Relaxation of a shock in a biased exclusion process with up to 3 particles a site

A particle hops from a site with a to a neighbour with b at rate u(a)v(b) times 25/26 to the right and 1/26 to the left, where u(1…3) = 1, 2, 3 and v(0…2) = 1, 1, 2. Detailed balance makes minus the generator similar to a symmetric H = Σhᵢ on the infinite chain. Bound Δ, the infimum of its positive spectrum over finite changes to the empty chain, the full chain and the kink that is empty on the left and full on the right.

All bounds are rounded outwards (lower ones down, upper ones up). The percentage width comes from the printed bounds, as does the percentage after “more than”, which is rounded up.

By occupations, minus the generator has these nonzero blocks on one bond:
01 10: [[1,−1], [−25,25]]/26, eigenvalues 0, 1
02 11 20: [[2,−2,0], [−25,26,−1], [0,−50,50]]/26, eigenvalues 0, 1, 2
03 12 21 30: [[3,−3,0,0], [−50,52,−2,0], [0,−50,52,−2], [0,0,−75,75]]/26, characteristic polynomial x(676x³ − 4732x² + 10641x − 7662), eigenvalues 0, 1.57, 2.31, 3.11
13 22 31: [[3,−3,0], [−100,104,−4], [0,−75,75]]/26, characteristic polynomial x(676x² − 4732x + 7737), eigenvalues 0, (91 − 4√34)/26, (91 + 4√34)/26
23 32: [[3,−3], [−75,75]]/13, eigenvalues 0, 6
The largest eigenvalue of any block is at most 6. The slowest blocks on two bonds are
001 010 100: [[1,−1,0], [−25,26,−1], [0,−25,25]]/26, eigenvalues 0, 21/26, 31/26
002 011 020 101 110 200: [[2,−2,0,0,0,0], [−25,27,−1,−1,0,0], [0,−50,52,0,−2,0], [0,−25,0,26,−1,0], [0,0,−25,−25,51,−1], [0,0,0,0,−50,50]]/26, eigenvalues 0, 21/26, 31/26, 21/13, 2, …
3 particles: eigenvalues 0, 0.917, 1.54, 1.78, 2.19, …
4 particles: eigenvalues 0, 1.00, 1.84, 2.37, 2.54, …
5 particles: eigenvalues 0, 1.02, 1.99, 2.58, 2.79, …
6 particles: eigenvalues 0, 1.55, 2.25, 2.69, 2.92, …
133 223 232 313 322 331: [[3,−3,0,0,0,0], [−100,110,−6,−4,0,0], [0,−150,156,0,−6,0], [0,−75,0,78,−3,0], [0,0,−150,−100,254,−4], [0,0,0,0,−75,75]]/26, eigenvalues 0, 2.56, 2.84, 4.06, 6.30, …
233 323 332: [[3,−3,0], [−75,78,−3], [0,−75,75]]/13, eigenvalues 0, 63/13, 93/13

Upper bounds. A lone particle or hole has the band w(1 − (5/13)cos k), with w = 1 or 6, so Δ ≤ 8/13. A kink's sector has exactly one zero mode, so by min–max the second level of any truncation is at least Δ. The configurations …00133…, …001033…, …002233…, …0010033…, …0011233…, …003133…, …0023233… give [[4,−1,−3,0,0,0,0], [−25,29,0,−1,−3,0,0], [−100,0,112,0,−2,−4,−6], [0,−25,0,29,0,0,0], [0,−50,−25,0,85,0,0], [0,0,−75,0,0,81,0], [0,0,−150,0,0,0,164]]/26, whose lowest level is about 0.00180 and whose second is at most 0.898. A droplet, a few particles in the empty chain or holes in the full one, has no zero mode, so its first level counts. It is taken up to translation, at k = 0. Keeping more and more configurations:
sector of | configurations kept | Δ ≤ | seconds, including any abandoned larger truncations
…0033… | 5, 22, 198 | 1.26, 0.771, 0.651 | 0.6
…00133… | 7, 27, 232 | 0.898, 0.718, 0.644 | 0.7
…00233… | 7, 27, 232 | 0.932, 0.724, 0.645 | 0.7
…00200… | 3, 5, 9, 15, 31 | 1.34, 1.27, 1.25, 1.24, 1.24 | 0.04
…00300… | 6, 15, 45, 120, 496 | 2.13, 1.97, 1.89, 1.86, 1.85 | 1
…003100… | 10, 31, 122, 441 | 2.70, 2.61, 2.56, 2.51 | 1
…33133… | 3, 5, 9, 15, 31 | 2.74, 2.74, 2.74, 2.74, 2.74 | 0.04
…33033… | 6, 15, 45, 120, 496 | 2.83, 2.82, 2.82, 2.82, 2.82 | 1
…330233… | 10, 31, 122, 441 | 2.85, 2.85, 2.85, 2.85 | 1

Lower bounds. Let εₘ be the least nonzero level of m consecutive terms with open ends. Terms more than 1 apart commute, so their products are ≥ 0, and ‖h‖ ≤ 6. Squaring the block and adding its translates, as Knabe did, then gives Δ ≥ (mεₘ − 6)/(m − 1), which no length below makes positive. More flexibly, a semidefinite program makes Σᵢⱼhᵢhⱼ/(m − |i − j|) − γΣhᵢ/m + Y⊗1 − 1⊗Y ≥ 0 on the block, where Y acts on the excited states of m − 1 terms, within each class of strings that they connect. Over all translates Y cancels and only distant products are missing, so H² ≥ γH and Δ ≥ γ.
m | largest matrix | εₘ ≥ | particles in it | unknowns in Y | γ | seconds
2 | 12 | 21/26 | 1 | 14 | 0.615384 | 0.05
3 | 44 | 0.7280 | 1 | – | not run | 0.02
4 | 155 | 0.6888 | 1 | – | not run | 0.08
5 | 580 | 0.6669 | 1 | – | not run | 2

At m = 2, setting Y = 0 costs under 0.1% of γ.

So 0.615384 ≤ Δ ≤ 8/13, a width of under 0.001% of the upper bound. No kink or droplet has a positive level more than 0.00010% below the lower of the lone particle's and hole's bands.